A particle in a convex pentagon

The vertices are A(0, 0), B(6, 0), C(8, 4), D(8, 5) and E(1, 7). Bound the lowest eigenvalue λ of the continuum −∇² with hard walls.

Bounds are rounded outwards (lower ones down, upper ones up), and mean energies are rounded up. Gaps and errors come from the printed bounds.

Each side has a linear function d that vanishes on it, and a point's distance from it is d/|∇d|.

side | function | length | value at (4, 3) | length/distance
AB | d₁ = y | 6 | 3 | 2
BC | d₂ = y + 12 − 2x | 2√5 | 7 | 10/7
CD | d₃ = 8 − x | 1 | 4 | 1/4
DE | d₄ = 51 − 2x − 7y | √53 | 22 | 53/22
EA | d₅ = 7x − y | 5√2 | 25 | 2

The area is S = 41.5, the perimeter P = 25.823, and the last column adds up to Q = 8.0877. As 51d₁ + 7d₄ + 2d₅ = 357, the inradius is R ≤ 357/(51 + 7√53 + 10√2) ≤ 3.075. With j = 2.4048255… the first zero of J₀, the classical inequalities for convex regions give:

name | inequality | bound
Hersch | λ ≥ (π/2R)² | 0.2609
Makai | λ ≥ (πP/4S)² | 0.2388
Faber–Krahn | λ ≥ πj²/S | 0.4377
Pólya–Szegő | λ ≤ j²Q/2S | 0.5636
Pólya | λ ≤ (πP/2S)² | 0.9554

Next, |∇ψ|² = (∂yψ)² + (∂xψ)². The longest chords in these directions are 7×(0, 1) (between E and (1, 0)) and (52/7)×(1, 0) (between C and (4/7, 4)). On a chord t×v, the squared derivative along v costs at least π²/t², so λ ≥ π²(1/49 + 49/2704) ≥ 0.3802.

Barta's bound is the infimum of −∇²φ/φ for a positive φ. With φ = d₁^0.8 d₂^0.5 d₃^0.5 d₄^0.9 d₅ that ratio is

0.16/d₁² + 1.25/d₂² + 0.25/d₃² + 4.77/d₄² − 0.8/(d₁d₂) + 10.08/(d₁d₄) + 1.6/(d₁d₅) − 1/(d₂d₃) + 2.7/(d₂d₄) + 15/(d₂d₅) − 1.8/(d₃d₄) + 7/(d₃d₅) + 12.6/(d₄d₅).

Exact Bernstein coefficients on 13 triangles show it to be at least 0.343. At (4.1, 3), where d = (3, 6.8, 3.9, 21.8, 25.7), it is 0.3444. This bound is below Faber–Krahn's.

Crouzeix–Raviart elements prove λ₂ ≥ 1.11, so Temple's bound is mean − variance/(1.11 − mean). The trial states are d₁d₂d₃d₄d₅ times a polynomial. The mean energy and variance below belong to the polynomial that is best for Temple, and Rayleigh's upper bound has its own.

degree | terms | mean | variance | Temple | Rayleigh | gap/Rayleigh | time
0 | 1 | 0.59061 | 0.17941 | 0.2451 | 0.59061 | 59% | 6 ms
1 | 3 | 0.5090 | 0.03805 | 0.4456 | 0.5016 | 11% | 7 ms
2 | 6 | 0.5468 | 0.0429 | 0.4706 | 0.4889 | 3.7% | 9 ms
4 | 15 | 0.5699 | 0.0494 | 0.4784 | 0.4847 | 1.3% | 20 ms
6 | 28 | 0.5522 | 0.04011 | 0.4802 | 0.4839 | 0.76% | 30 ms
8 | 45 | 0.5447 | 0.0361 | 0.4808 | 0.48366 | 0.59% | 40 ms

Lehmann–Goerisch with 606 quintic finite-element functions gives 0.4835259 ≤ λ ≤ 0.4835262. Measured from the latter, Temple's error at degree 8 is about 20 times Rayleigh's. At C, with 153.4°, ψ grows as r^1.17, but these polynomials as r².